Replacing the long-range repulsion in a C₁₂H₁₀ hydrocarbon with two squares by a short-range lower bound

The molecule is C₁₂H₁₀, with the SMILES C=CC(C=C)=CC1=C2C=CC2=C1. Its 12 carbons, numbered in that order, have one π orbital each, and the 13 bonds are 1–2–3–4–5, 6–7–…–12, 3–6, 7–12 and 8–11. The Hamiltonian is H = −t Σ hᵢⱼ + U Σ nᵢ↑nᵢ↓ + Σ Vᵢⱼ(nᵢ − 1)(nⱼ − 1), where hᵢⱼ = Σσ (c†ᵢσ cⱼσ + h.c.) hops along a bond. Here t = 2.4 eV and U = 11.26 eV. The geometry is idealized as flat, with bonds of 1.4 Å, regular rings, radial bonds from the rings and 120° angles in the chains; 1–2–3–4, 6–3–4–5, 2–3–6–7 and 3–6–7–8 are trans. The last sum has each pair of atoms once. At r Å apart, Vᵢⱼ is Ohno's form U/√(1 + (Ur/14.4)²) rounded to 0.01 eV, which at the shortest distances gives 7.59 eV at 1.40 Å, 6.11 eV at 1.98 Å and 5.25 eV at 2.425 Å.

E₀ is the lowest energy of this finite Pariser–Parr–Pople model with 12 π electrons. How much of the repulsion can a short-range model keep, while staying below it as an operator?

Bounds are rounded outwards (lower ones down, upper ones up), and the uniform repulsion W is rounded down. Errors come from the printed numbers.

Up to one-body terms the repulsion is ½Σᵢⱼ Vᵢⱼnᵢnⱼ, with Vᵢᵢ = U. Some of its rows are:
atom 1: 11.26, 7.59, 5.25, 3.67, 3.28, 4.68, 3.28, 2.65, 2.18, 1.96, 2.28, 2.65
atom 2: 7.59, 11.26, 7.59, 5.25, 4.68, 5.25, 3.67, 2.79, 2.23, 2.07, 2.50, 3.08
atom 3: 5.25, 7.59, 11.26, 7.59, 5.25, 7.59, 5.25, 3.60, 2.70, 2.54, 3.24, 4.30
atom 4: 3.67, 5.25, 7.59, 11.26, 7.59, 5.25, 4.68, 3.30, 2.53, 2.53, 3.31, 4.70
atom 5: 3.28, 4.68, 5.25, 7.59, 11.26, 3.67, 3.28, 2.52, 2.04, 2.06, 2.57, 3.38
atom 6: 4.68, 5.25, 7.59, 5.25, 3.67, 11.26, 7.59, 4.99, 3.49, 3.09, 3.98, 4.99

Put xᵢ = nᵢ − 1, so that Σxᵢ = 0; all eigenvalues below are on such neutral vectors. If V − W is positive semidefinite on them, dropping ½x·(V − W)x can only lower the energy. This is Onsager's argument, and it leaves the repulsion W and a one-body potential. The simpler model's ground state, tried in the full H, also gives an upper bound. A uniform on-site W can be as large as V's least eigenvalue, 1.665 eV, whose charge pattern is (0.07, −0.11, 0.23, −0.09, 0.05, −0.28, 0.49, −0.46, 0.27, −0.23, 0.39, −0.31). With W = 1.66 eV, the dropped term's mean in H's numerical ground state is spread over V's eigenvectors as follows.

eigenvalue v | ⟨x²⟩ along it | ½(v − 1.66)⟨x²⟩
1.665 | 0.7710 | 0.002
1.922 | 0.6653 | 0.087
2.696 | 0.4762 | 0.247
3.174 | 0.5674 | 0.430
3.494 | 0.5542 | 0.508
4.186 | 0.4464 | 0.564
5.469 | 0.2922 | 0.556
6.999 | 0.2190 | 0.585
10.492 | 0.1567 | 0.692
11.073 | 0.1296 | 0.610
23.085 | 0.0465 | 0.498

A small semidefinite program then chooses, for each of three ranges, a W that is positive semidefinite on neutral vectors and makes that mean nearly least, and V − W ⪰ 0 is checked exactly after rounding. The longest-ranged W is not shown. The table has each entry where some W isn't 0.

atom or pair | V | W on-site | W up to one bond
1 | 11.26 | 5.03 | 6.40
2 | 11.26 | 0.80 | 5.27
3 | 11.26 | 0.87 | 3.86
4 | 11.26 | 1.93 | 2.85
5 | 11.26 | 4.59 | 4.79
6 | 11.26 | 2.56 | 3.55
7 | 11.26 | 0.05 | 4.57
8 | 11.26 | 1.69 | 2.76
9 | 11.26 | 2.43 | 6.12
10 | 11.26 | 2.52 | 6.41
11 | 11.26 | 0.43 | 2.40
12 | 11.26 | 3.61 | 4.97
1–2 | 7.59 | 0 | 2.52
2–3 | 7.59 | 0 | 1.36
3–4 | 7.59 | 0 | 1.20
3–6 | 7.59 | 0 | 0.80
4–5 | 7.59 | 0 | 0.49
6–7 | 7.59 | 0 | 1.39
7–8 | 7.59 | 0 | 1.11
7–12 | 7.59 | 0 | 1.79
8–9 | 7.59 | 0 | 1.09
8–11 | 7.59 | 0 | −0.51
9–10 | 7.59 | 0 | 3.01
10–11 | 7.59 | 0 | 1.23
11–12 | 7.59 | 0 | 1.05

Each interacting model's energy is certified by Barta's inequality in Lieb's cone of spin-reflection-positive states, in about 7.4 s. The best determinant found, which breaks spin symmetry with |n↑ − n↓| up to 0.50, gives −23.941 eV, which is 1.896 eV above the last row's upper bound. Errors are measured from that bound, as shares of this correlation energy.

W | largest eigenvalue of V − W | dropped term's mean in H's state | Σ⟨nᵢ↑nᵢ↓⟩ in the simpler model | E₀ ≥ | E₀ ≤ | lower bound's error
none (Hartree) | 23.09 | 8.368 | 3.00 | −36.276 | −23.293 | 551%
uniform on-site | 21.43 | 4.779 | 2.65 | −31.587 | −24.478 | 303%
on-site | 21.08 | 3.808 | 2.49 | −30.410 | −24.777 | 241%
up to one bond | 16.31 | 1.619 | 2.34 | −27.667 | −25.551 | 97%
up to two bonds | 9.95 | 0.757 | 2.23 | −26.654 | −25.767 | 43%
all of V | 0.00 | 0.000 | 2.16 | −25.838 | −25.837 | –

Cutting V off in the fluctuations x, while keeping the one-body potential, isn't safe. Taking U alone or U and the bonds' Vᵢⱼ as W leaves least eigenvalues of −9.60 and −11.11 eV in V − W, and gives energies of about −15.102 and −42.057 eV, the first of which is above E₀.